Sum-rule bounds on the polarizability of Si¹²⁺ (2³S)

Si¹²⁺ has H = −½∇₁² − ½∇₂² − 14/r₁ − 14/r₂ + 1/r₁₂, in atomic units, in the continuum, with a fixed nucleus. ψ is its lowest ³S state, 2³S. With s = |⟨n|z₁ + z₂|ψ⟩|² for each state n at ω above ψ, bound α = 2Σs/ω through the sums m_k = Σsωᵏ, using Hylleraas trial functions φ: exponentials times polynomials in r₁, r₂ and r₁₂, integrated in interval arithmetic. Bounds are rounded outwards. Widths are taken from the printed bounds; other table entries, intermediate steps and diagnostics use unrounded values.

Temple's L, the floor β and the gap G are rounded down. The table's values of τ and the margin after “within” are rounded up.

Dropping the repulsion lowers every level, so the second ³S level of Si¹²⁺ is above the bare 1s3s energy, β = −98(1 + 1/9) = −980/9 ≈ −108.89. The 286-term function has the energy U = −119.9167743689 and variance 1.42×10⁻⁶, so Temple gives L = U − 1.42×10⁻⁶/11.03 ≈ −119.916774498.

With R the sum of the two position vectors and P the total momentum, m₀ = ⟨R²⟩/3, m₁ = 1 and m₂ = ⟨P²⟩/3. φ = exp(−13.5r₁ − 3.5r₂) − (1 ↔ 2) has E ≈ −118.9079, so by Eckart its angle to the 2³S state has tan θ ≤ τ = √((E − L)/(β − E)) = √(1.0089/10.019) ≈ 0.31734. Expanding ⟨ψ|A|φ⟩ about either state shows that their means differ by at most τ(Δ + Δ_ψ), with Δ and Δ_ψ the standard deviations of A in φ and ψ. For A ≥ 0, Cauchy–Schwarz also gives Weinhold's ⟨A⟩ ≥ (a − τΔ)²/(a(1 + τ²)). The gap limits Δ_ψ: Aψ holds the excitation energy ½⟨|∇A|²⟩, so Δ_ψ² ≤ ⟨|∇A|²⟩/(2(β − U)). For A = R², φ's direct term is 3112/11907 and its exchange term −0.02323, over a norm of 1 − 0.2797, so the mean is a ≈ 0.3306, with Δ = 0.3360. Here |∇A|² = 8A, so Δ_ψ² ≤ 0.3627X for the unknown X = ⟨A⟩. Then X ≤ 0.4372 + 0.1911√X, and X ≤ 0.5832. From below, ⟨A⟩ ≥ (0.3306 − 0.3173×0.3360)²/(0.3306×1.1007) ≈ 0.1378.

Half of the kinetic energy T binds each electron by at most 196, so T ≤ 2(H + 392). The error δ = φ − ψ cos θ has ‖δ‖² = sin²θ and carries all of φ's excess energy, so ⟨δ|T|δ⟩ ≤ 2(1.01 + 0.0915×272.1) ≈ 51.9. For A ≥ 0, √⟨A⟩ obeys the triangle inequality. For A = P², φ has the mean a ≈ 233.3. A ≤ 4T, so cos θ √⟨A⟩ is within √(4×51.8) ≈ 14.4 of √a = 15.28, and ⟨A⟩ lies in [0, 969].

Each row takes the same L, and all terms up to a total degree, with the exponents (14, 6.5) from degree 1 and (15.5, 8.5) from degree 6. The coefficients minimize E, but at degree 1 they are then rounded to two digits:
degree | terms | seconds | E − L | τ | ⟨R²⟩ in φ | in ψ | ⟨P²⟩ in φ | in ψ
0 | 1 | 0.70 (mostly shared set-up) | 1.01 | 0.318 | 0.3306 | [0.137, 0.584] | 233.3 | [0, 969]
1 | 4 | 0.17 | 0.00428 | 0.0198 | 0.2520 | [0.243, 0.263] | 238.9 | [210, 269]
2 | 10 | 0.17 | 2.19×10⁻⁵ | 0.00141 | 0.2470 | [0.2464, 0.2478] | 240.1 | [238.0, 242.2]
3 | 20 | 0.29 | 3.99×10⁻⁶ | 0.000602 | 0.2471 | [0.24683, 0.24738] | 240.1 | [239.2, 241.0]
4 | 35 | 0.37 | 1.22×10⁻⁶ | 0.000333 | 0.24708 | [0.24694, 0.24725] | 240.11 | [239.61, 240.60]
6 | 84 | 2.1 | 2.16×10⁻⁷ | 0.000140 | 0.24708 | [0.24702, 0.24715] | 240.11 | [239.90, 240.32]
8 | 165 | 5.9 | 1.30×10⁻⁷ | 0.000109 | 0.24708 | [0.247033, 0.247131] | 240.11 | [239.94, 240.27]
10 | 286 | 18 | 1.29×10⁻⁷ | 0.000108 | 0.24708 | [0.247033, 0.247130] | 240.11 | [239.94, 240.27]

By the last row, m₀ lies in [0.082344, 0.082377] and m₂ ≤ 80.09. Cauchy–Schwarz gives Kirkwood's α ≥ 2m₀²/m₁ ≥ 0.01356. Temple's bound on 2³P, −119.4141, shows that every ω ≥ G = 0.5027, so α ≤ 2m₀/G ≤ 0.3278 (Unsöld). Better, summing s(ω − G)(ω − x)²/ω ≥ 0 gives α ≤ 2[m₂ − (G + 2x)m₁ + x(x + 2G)m₀]/(Gx²), which at x = 83 is 2[80.09 − 166.5 + 574.4]/3463 ≈ 0.282.

The line to 2³P, enclosed with both states' largest functions, has s in [0.05112, 0.05167] at ω = 0.5027, and supplies [0.2033, 0.2056]. Removing it leaves m₀ in [0.03067, 0.03126], m₁ in [0.97402, 0.97430] and m₂ ≤ 80.1, all above the bare 1s3p level, at G = 11.02. The same two inequalities, on the unrounded values, then put α in [0.2053, 0.2102].

The result, [0.2053, 0.2102], is 2.4% of its middle wide, while m₀ is known to 0.040%. Solving the first-order equation in a basis of P functions gives 0.208 (uncertified).